Pairing of 6 active electrons in shells of a circular disc: quasi-spin bounds

Above three frozen levels, the model keeps five levels at ε = 0, 1.1, 1.9, 2.8, 4.1 (in model units), with room for Ω = 1, 2, 2, 2, 2 time-reversed pairs. All 6 electrons are paired (seniority 0). With p_j pairs in level j, and S₊ = Σ S_j₊ creating a pair in any state,
H = 2.2 p₂ + 3.8 p₃ + 5.6 p₄ + 8.2 p₅ − G S₊S₋, G = 2.5.
Bound the lowest energy E in this sector.

Bounds are rounded outwards (lower ones down, upper ones up), and the terms that go into them to the safe side. Gaps come from the printed numbers, unless stated otherwise.

The levels are quasi-spins 1/2, 1, 1, 1, 1, with S_j₊S_j₋ = p_j(Ω_j − p_j + 1). The Fermi sea p = (1, 2, 0, 0, 0) gives E ≤ 4.4 − 2.5·(1·1 + 2·1) = −3.1. The total quasi-spin is ≤ 9/2, so its Casimir gives S₊S₋ ≤ 3·7 = 21 and E ≥ 4.4 − 2.5·21 = −48.1. The state φ that attains 21 fills each level to 1/3, and has energy (1/3)·39.6 − 52.5 ≤ −39.3.

Pair vibrations (RPA). Close the lowest two levels, with three pairs and energy 4.4. Let b = S_j₋/√Ω_j above and S_j₊/√Ω_j below. Then b†b is at most the number of excitations and [b, b†] ≤ 1, so Bogoliubov's sum of squares for true bosons, if stable, still bounds H from below. Give the bosons the coupling 0.15, and bound the other 2.35 of G by the Casimir. The modes solve
1/z + 2/(z − 2.2) + 2/(3.8 − z) + 2/(5.6 − z) + 2/(8.2 − z) = 1/0.15.
At z = 2.84 the left side is at most 0.353 + 3.125 + 2.084 + 0.725 + 0.374 < 1/0.15, so this chemical potential is stable, and the roots below that are ≤ 0.16 and 2.84. Their shifts from the closed levels give the zero-point energy, so E ≥ 4.4 − (0.16 − 0) − (2.84 − 2.2) − 2.35·21 ≥ −45.8.

Two-level pieces. Write H as a sum of four pieces, each with one step of the spectrum and a share of G, so that E is at least the sum of their minima. With q pairs above level k, a piece is tridiagonal in q, for two quasi-spins that Perron–Frobenius makes maximal.
k | piece | quasi-spins | q | lowest ≥
1 | 2.2 q − 0.55 S₊S₋ | 1/2, 4 | 2 to 3 | −5.925
2 | 1.6 q − 0.575 S₊S₋ | 3/2, 3 | 0 to 3 | −9.133
3 | 1.8 q − 0.65 S₊S₋ | 5/2, 2 | 0 to 3 | −11.552
4 | 2.6 q − 0.725 S₊S₋ | 7/2, 1 | 0 to 2 | −13.853
Piece 1 has diagonal (−3.85, −3.3) and off-diagonal −0.55·(√18). Shifted by 5.925, its pivots are 2.08, 0.00090 > 0.
Piece 2 has diagonal (−1.725, −4.15, −4.275, −2.1) and off-diagonal −0.575·(√18, √40, 6). Shifted by 9.133, its pivots are 7.41, 4.18, 1.69, 0.0061 > 0.
Piece 4 has diagonal (−10.875, −7.55, −1.325) and off-diagonal −0.725·(√30, √24). Shifted by 13.853, its pivots are 2.98, 1.01, 0.012 > 0.
Summing all four, E ≥ −40.463.

Schur complement. The state φ draws 3 of 9 places without replacement, so its energy variance is (3·6/8)·[235.76/9 − (39.6/9)²] ≤ 15.38. Orthogonal to φ the quasi-spin is ≤ 7/2, so S₊S₋ ≤ 2·6 and H ≥ 4.4 − 2.5·12 = −25.6. The lower root of (−39.3 − E)(−25.6 − E) = 15.38 gives E ≥ −40.344.

Barta. No off-diagonal element of H is positive, so E is at least the least local energy Hψ/ψ of any ψ > 0. With the amplitude Π x_j^p_j on each placement of the 3 pairs, Hψ/ψ = Σ 2ε_j p_j − G[3 + (Σ p_j/x_j)(Σ (Ω_j − p_j) x_j)]. For x = 1, 0.902, 0.8348, 0.7722, 0.6964, the five lowest of the 26 fillings p and the highest are
(1, 2, 0, 0, 0): 4.4 − 2.5·(3 + 3.2173·4.6068) ≥ −40.154
(1, 0, 2, 0, 0): 7.6 − 2.5·(3 + 3.39579·4.7412) ≥ −40.151
(0, 0, 2, 1, 0): 13.2 − 2.5·(3 + 3.69079·4.969) ≥ −40.149
(0, 0, 1, 2, 0): 15 − 2.5·(3 + 3.7879·5.0316) ≥ −40.148
(0, 0, 0, 1, 2): 22 − 2.5·(3 + 4.166914·5.2458) ≥ −40.147
(1, 0, 0, 0, 2): 16.4 − 2.5·(3 + 3.87192·5.018) ≥ −39.674
So E ≥ −40.154.

The projected BCS state (S₁₊ + 0.9 S₂₊ + 0.84 S₃₊ + 0.77 S₄₊ + 0.69 S₅₊)³|0⟩/3! has a squared norm of about 26.5, the t³ coefficient of (1 + t) (1 + 0.81 t)² (1 + 0.7056 t)² (1 + 0.5929 t)² (1 + 0.4761 t)². It has ⟨p⟩ ≈ 0.439, 0.762, 0.689, 0.604, 0.506 and, from unrounded values, Σ 2ε_j⟨p_j⟩ ≤ 11.8281 and ⟨S₊S₋⟩ ≥ 20.72271, so E ≤ 11.8281 − 2.5·20.72271 ≤ −39.978. Barta's least and greatest local energies Hψ/ψ for a converged ψ > 0 (26 components, 10 ms) give −39.980 ≤ E ≤ −39.979, with ⟨p⟩ ≈ 0.438, 0.762, 0.685, 0.607, 0.509. That upper bound is a gain of 36.879 on the sea, of which this projected state misses 0.0027%.

The column G = 2.5 gives the gap from each lower bound above to −39.979, as a share of that gain. The other two use their own gains, and retuned, unrounded bounds.
method | G = 0.625 | G = 2.5 | G = 10 | time
Casimir | 126% | 22% | 5.0% | <1 ms
bosons | 78% | 16% | 3.7% | 0.1 s
two-level pieces | 25% | 1.3% | 0.071% | 30 ms
Schur | 66% | 0.99% | 0.011% | <1 ms
Barta | 9.6% | 0.47% | 0.026% | 20 ms